⁸Be in the p3/2–p1/2 shell model with a surface delta force, spin 2

⁸Be is modelled as two protons and two neutrons outside an inert ⁴He core, in the finite basis of the orbits 0p3/2 and 0p1/2 at ε = 0 and 3 MeV. They interact only through the surface delta force −4πA δ(Ω₁₂), with all radial integrals set to 1 and A = 2 MeV for pairs of isospin 0 and 1.2 MeV for isospin 1. Bound E, the lowest of the 17 levels with spin I = 2.

After allowing for any numerical error, bounds are rounded outwards (lower ones down, upper ones up). Gaps come from the printed numbers.

Diagonal elements of the interaction V, in MeV:
p3/2–p3/2, J = 0…3: −2.40, −2.40, −0.48, −2.40
p3/2–p1/2, J = 1, 2: −4.00, −2.40 (T = 0) and 0, −0.96 (T = 1)
p1/2–p1/2, J = 0, 1: −1.20, −2.00
Between J = 0 pairs in p3/2, p1/2, V ≈ [−2.40, −1.70; −1.70, −1.20].

Average over all determinants of protons (p3/2)², neutrons (p3/2)². Pair counts times means of the unrounded V, isospin 0 then 1, are 2.5·(−2.400) + 3.5·(−0.800) for p3/2–p3/2. With Σε = 0, this centroid, taken without regard to spin, is −8.80.

H is the sum over 6 pairs of V + (ε₁ + ε₂)/3, whose lowest eigenvalues, with their (J, T), are at least −5.383 (1, 0), −3.133 (0, 1), −2.401 (3, 0) and −1.401 (2, 0). So E ≥ 6·(−5.383) ≥ −32.30. By Yang's bound one pair state holds at most 4·10/(2·12) = 5/3 pairs, so filling the multiplets gives E ≥ 5·(−5.383) + 1·(−3.133) ≥ −30.05.

Minimizing ⟨H⟩ over two-body density matrices that obey necessary conditions gives a lower bound. Coupled to good angular momentum, the matrix has 15 entries, with ⟨I²⟩ = 6 (which fixes the spin only on average). D, Q and G require ⟨O†O⟩ ≥ 0 for O = aa, a†a† and a†a, and T1 and T2 require ⟨O†O + OO†⟩ ≥ 0 for a†a†a† and a†a†a, in blocks labelled by the rank and isospin of O. Where a row's optimum clearly violates a block not yet imposed, one is named.
conditions | blocks, largest size | E ≥ | gap | violated eigenvalue | time
D | 6, 3 | −26.61 | 174% | G(0, 1): −0.69 | 20 ms
DQ | 12, 3 | −26.61 | 174% | G(0, 1): −0.69 | 20 ms
DG | 14, 4 | −16.80 | 23% | T2(1/2, 1/2): −0.094 | 20 ms
DQG | 20, 4 | −16.80 | 23% | T2(1/2, 1/2): −0.094 | 20 ms
+T1 | 27, 5 | −16.49 | 18% | T2(1/2, 1/2): −0.099 | 30 ms
+T2 | 36, 17 | −15.90 | 9.2% | – | 60 ms
From above, diagonalization (29 states, 10 ms) gives −15.30. So −15.90 ≤ E ≤ −15.30 MeV, with the lower bound from the +T2 row, whose own certificate isn't printed. Gaps to that upper bound are shares of 6.50 MeV, the trial state's gain below the centroid.

In the trial state, the DQG certificate's squares make up its gap of 1.50 MeV (G 72%, D 28%). Of its 8 G blocks, these matter most. Listed, from unrounded values, are the lowest eigenvalue at the DQ optimum, the MeV lost if the block is dropped, its squares' value in the trial state, and the main transitions in its leading square.
block | eigenvalue | loss | value | transitions
(0, 1) | −0.69 | 3.6 | <0.001 | 66% p3/2→p3/2, 34% p1/2→p1/2
(1, 0) | −0.24 | 0.21 | 0.48 | 68% p1/2→p3/2, 18% p1/2→p1/2, 10% p3/2→p1/2
(2, 1) | −0.39 | 0.090 | 0.54 | 76% p1/2→p3/2, 21% p3/2→p3/2
(1, 1) | −0.04 | 0.012 | 0.05 | 43% p3/2→p3/2, 33% p1/2→p3/2, 13% p1/2→p1/2

The orbits' occupations (uncertified), and the number of pairs in the fullest J = 0 isotriplet:
optimum | p3/2 | p1/2 | pairs
DQ | 3.13 | 0.87 | <0.001
DQG | 3.20 | 0.80 | 0.65
+T1 | 3.06 | 0.94 | 0.54
+T2 | 3.43 | 0.57 | 1.02
diagonalization | 3.30 | 0.70 | 1.15

The lowest level of each of these spins, with the same H, has these two lower bounds and upper bound:
I | DQG | +T2 | E ≤
0 | −18.70 | −18.29 | −18.17
2 | −16.80 | −15.90 | −15.30
4 | −10.88 | −9.13 | −9.12
Above the I = 0 level, I = 2 lies at 2.27 to 2.99 and I = 4 lies at 9.04 to 9.17 MeV. A mixture of the I = 0 and 4 trial states has the same ⟨I²⟩ as I = 2 and an energy of at most −15.45, so no further positivity condition could lift that spin's bound above that energy.